Exactly solvable pieces for the spin-1/2 Heisenberg model on the diamond-decorated CdSO₄ net, J = (1/2, 1, 2/3, 1/2)

Spins 1/2 sit on the infinite CdSO₄ net with every bond replaced by a bonded pair of sites, each joined to both its ends. Its 3D cell has ten sites (A1, A2, B1 to B4, C1 to C4), and B1(−1,0,0) is B1 shifted by (−1,0,0) cells. Each cell's 20 bonds form four symmetry classes:
class 1, J₁ = 1/2: A1–B1, A1–B1(−1,0,0), A1–B2, A1–B2(−1,0,0), A2–B3, A2–B3(0,1,0), A2–B4, A2–B4(0,1,0) (making one-dimensional strands)
class 2, J₂ = 1: B1–B2, B3–B4 (making dimers)
class 3, J₃ = 2/3: A1–C1, A1–C2, A1–C3(0,0,1), A1–C4(0,0,1), A2–C1, A2–C2, A2–C3, A2–C4 (making one-dimensional strands)
class 4, J₄ = 1/2: C1–C2, C3–C4 (making dimers)
H = Σ J Sᵢ·Sⱼ counts each bond once, with ħ = 1. Bound the ground-state energy per site, e.

Decimal bounds are rounded outwards (lower ones down, upper ones up). Gaps and percentages come from the printed numbers.

Let cₖ be the mean of ⟨S·S⟩ over class k. The classes have 4/5, 1/5, 4/5 and 1/5 bonds per site, so e = (2/5)c₁ + (1/5)c₂ + (8/15)c₃ + (1/10)c₄. An operator inequality on a small piece, averaged over its symmetry copies, constrains c₁, c₂, c₃ and c₄ in any state. Minimizing e under such constraints gives a lower bound. A piece's sites are numbered as listed, and a sum of spins shares its letter with its quantum number.

Single bonds allow −3/4 ≤ c₁, c₂, c₃, c₄ ≤ 1/4, so e ≥ −37/40, with the optimum c = (−3/4, −3/4, −3/4, −3/4).

Stars.
(a) On the three-arm star {B1, A1, B2, A1(1,0,0)}, K = S₂+S₃+S₄ and T = S₁+K give S₁·K = (1/2)T(T+1) − (1/2)K(K+1) − 3/8, with minimum −5/4 at (K, T) = (3/2, 1) (next −3/4 at (1/2, 0), then 1/4 at (1/2, 1)). Its bonds 1–2, 1–4 (class 1) and 1–3 (class 2) give 2c₁ + c₂ ≥ −5/4, which the last optimum's −9/4 violates.
(b) The three-arm star {C1, A1, A2, C2} has the levels of (a). Its bonds 1–2, 1–3 (class 3) and 1–4 (class 4) give 2c₃ + c₄ ≥ −5/4, which the last optimum's −9/4 violates.
(c) On the four-arm star {A1, C1, C2, C3(0,0,1), C4(0,0,1)}, K = S₂+S₃+S₄+S₅ and T = S₁+K give S₁·K = (1/2)T(T+1) − (1/2)K(K+1) − 3/8, with minimum −3/2 at (K, T) = (2, 3/2) (next −1 at (1, 1/2), then 0 at (0, 1/2)). Its four bonds of class 3 give 4c₃ ≥ −3/2, which the last optimum's −3 violates.
By (a), (b) and (c), e = (1/5)(2c₁ + c₂) + (1/10)(2c₃ + c₄) + (1/12)(4c₃) ≥ −1/4 − 1/8 − 1/8 = −1/2, now at c = (−1/4, −3/4, −3/8, −1/2).

Simplices.
(d) On the triangle {A1, B1, B2}, T = S₁+S₂+S₃ gives S₁·S₂ + S₁·S₃ + S₂·S₃ = (1/2)T(T+1) − 9/8, with minimum −3/4 at T = 1/2 (next 3/4 at 3/2). Its bonds 1–2, 1–3 (class 1) and 2–3 (class 2) give 2c₁ + c₂ ≥ −3/4, which the last optimum's −5/4 violates.
(e) The triangle {A2, C1, C2} has the levels of (d). Its bonds 1–2, 1–3 (class 3) and 2–3 (class 4) give 2c₃ + c₄ ≥ −3/4, which the last optimum's −5/4 violates.
By (c), (d) and (e), e = (1/12)(4c₃) + (1/5)(2c₁ + c₂) + (1/10)(2c₃ + c₄) ≥ −1/8 − 3/20 − 3/40 = −7/20, now at c = (−1/4, −1/4, −3/8, 0).

Complete multipartite pieces gain nothing, as c = (−1/4, −1/4, −3/8, 0) still satisfies both inequalities kept for these pieces: 4c₃ ≥ −2, from equal weights on the square {A1, A2, C1, C2} (opposite corners first); and 4c₁ ≥ −2, from equal weights on the square {A1, A1(1,0,0), B1, B2} (opposite corners first).

Pieces with weighted inner bonds.
(f) On the bow tie {A1, C1, C2, C3(0,0,1), C4(0,0,1)}, K = S₂+S₃, L = S₄+S₅, M = K+L and T = S₁+M give 2S₁·M + S₄·S₅ + S₂·S₃ = T(T+1) − M(M+1) + (1/2)L(L+1) + (1/2)K(K+1) − 9/4, with minimum −5/2 at (K, L, M, T) = (0, 1, 1, 1/2) and (1, 1, 2, 3/2) (next −3/2 at (0, 0, 0, 1/2) and (1, 1, 1, 1/2)), up to swapping like groups of sites. Its bonds 1–2, 1–3, 1–4, 1–5 (class 3) and 2–3, 4–5 (class 4), counted with their weights, give 8c₃ + 2c₄ ≥ −5/2, which the last optimum's −3 violates.
By (c), (d) and (f), e = (1/30)(4c₃) + (1/5)(2c₁ + c₂) + (1/20)(8c₃ + 2c₄) ≥ −1/20 − 3/20 − 1/8 = −13/40, now at c = (0, −3/4, −3/8, 1/4).

Trial states give upper bounds.
Point the spins in a plane, with A1 at 0°, A2 at 0°, B1 at 120°, B2 at 240°, B3 at 120°, B4 at 240°, C1 at 180°, C2 at 180°, C3 at 180°, C4 at 180° in every cell. Then c₁ = (1/4)cos 120°, c₂ = (1/4)cos 120°, c₃ = (1/4)cos 180° and c₄ = (1/4)cos 0°, so e ≤ −11/60 < −0.1833.
Or isolate the braced square {A1, A2, C1, C2}, the bonds {B1, B2} and {B3, B4} and the bond {C3, C4}, repeated in every cell. Rotation-averaged ground states make all other bonds vanish. On {A1, A2, C1, C2}, K = S₁+S₂, L = S₃+S₄ and T = K+L give (2/3)K·L + (1/2)S₃·S₄ = (1/3)T(T+1) − (1/12)L(L+1) − (1/3)K(K+1) − 3/8, with minimum −29/24 at (K, L, T) = (1, 1, 0). So e ≤ (−29/24 − 2 × 3/4 − 3/8)/10 = −37/120 < −0.3083.

Each row keeps the pieces above it, except in the last column. Gaps run from the exact fractions above to the −37/120 of the product of pieces, relative to its magnitude.
pieces added | inequalities kept for these pieces (the strongest for each left side) | e ≥ | gap | e ≥ from these and single bonds
single bonds | 8 | −0.9250 | 200% | −0.9250
stars | 11 | −0.5000 | 62% | −0.5000
simplices | 2 | −0.3500 | 14% | −0.3917
complete multipartite pieces | 2 | −0.3500 | 14% | −0.6917
pieces with weighted inner bonds | 35 | −0.3250 | 5.4% | −0.3250
The last column also rests on:
  4c₁ + 2c₂ ≥ −3/2, from weights 2 (3–4) and 1 (1–3, 1–4, 2–3, 2–4) on the braced square {A1, A1(1,0,0), B1, B2}
  for simplices, e = (1/6)(−c₄) + (1/5)(2c₁ + c₂) + (4/15)(2c₃ + c₄) ≥ −1/24 − 3/20 − 1/5 = −47/120
  for complete multipartite pieces, e = (1/5)c₂ + (1/10)c₄ + (2/15)(4c₃) + (1/10)(4c₁) ≥ −3/20 − 3/40 − 4/15 − 1/5 = −83/120
  for pieces with weighted inner bonds, e = (1/30)(−c₄) + (1/10)(4c₁ + 2c₂) + (1/15)(8c₃ + 2c₄) ≥ −1/120 − 3/20 − 1/6 = −13/40
Of the inequalities kept in all rows together, 41 aren't printed above, as no bound in the table needs them.

So −0.3250 ≤ e ≤ −0.3083. The product of pieces, with c = (0, −3/4, −1/4, −1/4), leaves slack 1/2 in (c), 0 in (d) and 0 in (f). Multiplied by 1/30, 1/5 and 1/20, that is 100%, 0% and 0% of the gap of 1/60. With e ≤ −37/120, single bonds and the lettered inequalities force −0.500 ≤ c₁ ≤ 0.042; −0.375 ≤ c₃ ≤ −0.250; c₄ ≥ −0.250.

Varying J₄ alone needs no new inequality. The bound is then a broken line:
J₄ | optimal c | e ≥
0 to 2/3 | (0, −3/4, −3/8, 1/4) | −7/20 + (1/20)J₄
2/3 to 4/3 | (0, −3/4, −1/4, −1/4) | −17/60 − (1/20)J₄
4/3 to 2 | (−1/4, −1/4, 0, −3/4) | −3/20 − (3/20)J₄
From J₄ = 2/3 to 4/3 the bound equals the energy of the product of pieces, which is therefore a ground state there.